Lower bounds from spin-reflection positivity for a 12-site piece of the triangular lattice in the attractive Hubbard model

The sites, with one orbital each, lie on a triangular grid:

   1           2
 3   4   5   6   7
       8       9  10
        11  12

The 17 nearest-neighbour bonds are 3–4–5–6–7, 9–10, 11–12, 1–3, 1–4, 2–6, 2–7, 4–8, 5–8, 6–9, 7–9, 7–10, 8–11 and 9–12. The Hamiltonian is H = −t Σ hᵢⱼ + U Σ nᵢ↑nᵢ↓, where hᵢⱼ = Σσ (c†ᵢσ cⱼσ + h.c.) hops along a bond. Here t = 1 and U = −3, so energies are in units of t.

E(N) is the lowest energy of this finite lattice model with N electrons. We certify E(4) and its even neighbours.

Bounds are rounded outwards (lower ones down, upper ones up), unless marked ≈. Differences and percentages come from the printed numbers.

Every multiplet of 4 electrons has a state with two of each spin. Its amplitudes form a 66×66 matrix W, indexed by the up and down occupations a and b. H acts as L(W) = TW + WT + D∘W, where T is the one-body operator for two spinless fermions, ∘ multiplies entries and D(a, b) = −3a·b. So D is minus a Gram matrix.

Replacing a Hermitian W by |W| can't raise that term and changes no other, so some lowest state has W₀ ⪰ 0 (Lieb). If W ≻ 0 and L(W) ⪰ eW, then E(4) tr(W₀W) = tr(W₀L(W)) ≥ e tr(W₀W). This matrix form of Barta's bound needs only 66×66 factorizations for 4,356 amplitudes. The one-electron levels are −3.169, −2.579, −1.442, −1.148, −0.370, 0, 1 (twice), 1.212, 1.516, 1.782 and 2.198. W = 1 has L(W) = 2T − 6, so the lowest two give e ≈ 2×(−5.748) − 6 = −17.496. The best determinant found gives −12.89682 and a converged Lanczos vector −13.37790. Errors below are measured from the latter, as shares of the correlation energy between the two, 0.48108.

The matrix exp(−βT) is a number-projected BCS state, and multiplying its entries by exp(−gD), a Gutzwiller factor, keeps it positive. With tr W² = 1 and δ = 10⁻⁷ added to the diagonal, the largest e and the Rayleigh quotient bracket E(4) (a dash is below −100):

β | g = 0 | g = 0.05 | g = 0.1 | g = 0.2 | g = 0.3
0.3 | [−14.5, −10.9] | [−14.7, −10.5] | [−15.0, −10.0] | [−15.4, −9.2] | [−15.8, −8.5]
0.5 | [−17.3, −12.1] | [−13.95, −12.0] | [−14.14, −11.7] | [−14.6, −10.8] | [−15.1, −9.9]
0.7 | [−47, −12.62] | [−17.4, −12.65] | [−13.78, −12.53] | [−14.15, −11.9] | [−14.6, −11.0]
1.5 | [–, −12.86] | [−36, −13.11] | [−18.6, −13.25] | [−13.78, −13.15] | [−14.08, −12.52]
3 | [–, −12.81] | [−44, −13.07] | [−29, −13.25] | [−31, −13.24] | [−33, −12.71]
10 | [–, −12.79] | [–, −13.05] | [–, −13.23] | [–, −13.23] | [–, −12.71]

The best lower bound here, at β = 1.5 and g = 0.2, errs by 84%, and the best upper bound, at β = 1.5 and g = 0.1, by 27%. The latter state's own lower bound is worse than that of W = 1. Lanczos vectors grown from W = 1 needn't be positive, so δ is tuned for their lower bounds.

steps | least eigenvalue of W | δ | E(4) ≥ | error | E(4) ≤ | error
4 | −0.03 | 0.1 | −14.06 | 142% | −12.422 | 199%
8 | −0.007 | 0.1 | −14.34 | 200% | −13.361 | 3.5%
12 | −4×10⁻⁴ | 0.003 | −14.02 | 133% | −13.37766 | 0.050%
16 | −7×10⁻⁶ | 3×10⁻⁴ | −13.50 | 25% | −13.37789 | 0.0021%

After 54 Lanczos steps, W's eigenvalues begin 0.951, 0.167, 0.126, 0.116 and 0.113. With δ = 10⁻⁷ it proves −13.37792 ≤ E(4) ≤ −13.37790, in 0.03 s. Other sectors go the same way.

N | size of W | free electrons | E(N) ≥ | E(N) ≤ | E(N) − E(N − 2)
2 | 12 | −6.338 | −7.1086 | −7.1085 | –
4 | 66 | −11.496 | −13.3780 | −13.3779 | [−6.2695, −6.2693]
6 | 220 | −14.380 | −17.9302 | −17.9301 | [−4.5523, −4.5521]
8 | 495 | −16.676 | −22.1841 | −22.1840 | [−4.2540, −4.2538]

So at N = 4 the next pair costs 1.7170 to 1.7174 more than the last, against 2.274 for free electrons.